Band minimum with Rashba spin–orbit coupling, in a centred rectangular lattice with plane group c2mm

A spin-½ particle in the infinite plane has H = p² + 0.3 p₁σy − 0.3 p₂σx + V, where p₁ and p₂ are the components of −i∇ along ∇x and across it (on the side of ∇y), and

V = −C₁
C₁ = cos x cos y

The coordinates are the phases bᵢ·r of the conventional cell's reciprocal basis, so ∇² = ∂x² + 1.5∂y², with energies in units of ħ²b₁²/2m. Reciprocal vectors G = (h, j) have integer entries with h + j even, and |G|² = h² + 1.5j². Bound its least energy E₁ over all Bloch vectors.

Bounds are rounded outwards (lower ones down, upper ones up), and squared distances are rounded up. Percentages come from the printed numbers.

Term by term, V ≥ v = −(1×1) = −1. First bound E₀, the least energy of p² + V, whose eigenfunction is positive and so fully symmetric.

function | t = p² | mean square
f₁ = 1 | 0 | 1
f₂ = cos x cos y | 2.5 | 1/4
f₃ = cos 2x | 4 | 1/2
f₄ = cos 2y | 6 | 1/2
f₅ = cos 2x cos 2y | 10 | 1/4

C₁f₁ = f₂
Vf₁ = −f₂
C₁f₂ = (1/4) f₁ + (1/4) f₃ + (1/4) f₄ + (1/4) f₅
Vf₂ = −0.25 f₁ − 0.25 f₃ − 0.25 f₄ − 0.25 f₅

Orthogonal to f₁ and f₂, p² + V ≥ t + v ≥ 4 − 1 = 3. So E = −0.099 is a lower bound if the Schur complement of p² + V − E on f₁ and f₂ is nonnegative. Each other function lowers that by at most the product of its couplings over t + v − E, which leaves [[a, b], [b, c]], with
a = 0.099
c = 0.64975 − 0.03125/3.099 − 0.03125/5.099 − 0.015625/9.099 ≥ 0.6318
b = −0.25
As a > 0 and ac ≥ b², E₀ ≥ −0.099. From above, f₁ + u f₂ has energy (−0.5 u + 0.625 u²)/(1 + 0.25 u²), and u = 0.39 gives E₀ ≤ −0.096. More functions give −0.09839 ≤ E₀ ≤ −0.09838.

Without V the least energy is min [p² − 0.3 |p|] = −0.0225, so E₁ ≥ −1.0225. Multiplying the minimizing spinor plane wave by that eigenfunction gives E₁ ≤ E₀ − 0.0225 ≤ −0.1208. Completing squares, H = (p₁ + 0.15σy)² + (p₂ − 0.15σx)² − 0.045 + V. A gauge field, even a matrix one, can't bring the kinetic energy below that of the spinor's modulus, so this diamagnetic inequality gives E₁ ≥ E₀ − 0.045 ≥ −0.1434. Or give a share s of p² to the spin terms and the rest to V, and add the two parts' least energies. These rows include the best of s = 0.1, 0.2, …, 0.9:

s | spin part ≥ | lattice part ≥ | E₁ ≥
0.1 | −0.2250 | −0.1090 | −0.3340
0.3 | −0.0750 | −0.1383 | −0.2133
0.5 | −0.0450 | −0.1882 | −0.2332

V's symmetries, with the spin turned to match, and time reversal leave 1/4 of the zone, a quadrilateral with corners Γ = (0, 0), (1, 0), (1, 1/6) and (0, 5/6). Keep 82 spinor waves, and use H ≥ p² − 0.3 |p| − 1 on the rest, with |p| ≥ |G| − max |k|, in a Schur complement at energy 1.1, to get a lower matrix. Cut the domain into cells, and let μ be the lower matrix's least eigenvalue at k, which is at most the lowest band there. For any point c, μ − |k − c|² is concave in k, so its least value at the corners bounds the whole cell. With rounded entries, eight triangles give E₁ ≥ −0.1426:

corners | μ there | c | squared distance to c | least difference
Γ, (1/4, 1/4), (0, 5/12) | −0.1019, −0.0675, −0.0075 | (0.04, 0.13) | 0.0270, 0.0657, 0.1249 | −0.1332
Γ, (1/2, 0), (1/2, 1/12) | −0.1019, −0.0101, −0.0036 | (0.16, 0.02) | 0.0262, 0.1162, 0.1217 | −0.1281
Γ, (1/2, 1/12), (1/2, 1/2) | −0.1019, −0.0036, 0.2152 | (0.13, 0.12) | 0.0385, 0.1390, 0.3535 | −0.1426
(0, 5/12), (1/2, 1/2), (0, 5/6) | −0.0075, 0.2152, 0.4166 | (0.04, 0.42) | 0.0017, 0.2212, 0.2579 | −0.0092
(1/4, 1/4), (1/2, 1/2), (0, 5/12) | −0.0675, 0.2152, −0.0075 | (0.2, 0.29) | 0.0049, 0.1562, 0.0641 | −0.0724
(1/2, 0), (1, 0), (1/2, 1/12) | −0.0101, 0.4900, −0.0036 | (0.5, 0.02) | 0.0006, 0.2506, 0.0061 | −0.0107
(1/2, 1/12), (1, 0), (1, 1/6) | −0.0036, 0.4900, 0.4166 | (1/2, 1/12) | 0, 0.2605, 0.2605 | −0.0036
(1/2, 1/12), (1, 1/6), (1/2, 1/2) | −0.0036, 0.4166, 0.2152 | (0.5, 0.12) | 0.0021, 0.2533, 0.2166 | −0.0057

Ritz's value at about (0.150, 0), found by the bisection below, gives E₁ ≤ −0.122962. The slack is the distance to the best upper bound, as a share of E₀ − E₁ ≈ 0.0246. Now bisect the worst cell repeatedly, each half keeping its parent's bound if that is better. Here the corner values and distances aren't rounded.

method | E₁ ≥ | slack | time
diamagnetic | −0.1434 | 83% | –
sharing, s = 0.3 | −0.2133 | 367% | –
two triangles | −0.2114 | 360% | 16 ms
eight triangles | −0.1400 | 69% | 88 ms
30 triangles | −0.12362 | 2.7% | 0.3 s
120 triangles | −0.122963 | 0.0041% | 1.4 s

So −0.122963 ≤ E₁ ≤ −0.122962. At Γ the band is at least −0.1019, so the minimum isn't there. The spin terms gain between 1.09 and 1.10 times what they do without V. At other couplings:

spin–orbit terms times | E₀ − E₁ | without V | a near-best k
0.5 | [0.0061, 0.0062] | 0.0056 | (0.08, 0)
1 | [0.0245, 0.0246] | 0.0225 | (0.15, 0)
1.5 | [0.0555, 0.0556] | 0.0506 | (0.23, 4×10⁻⁵)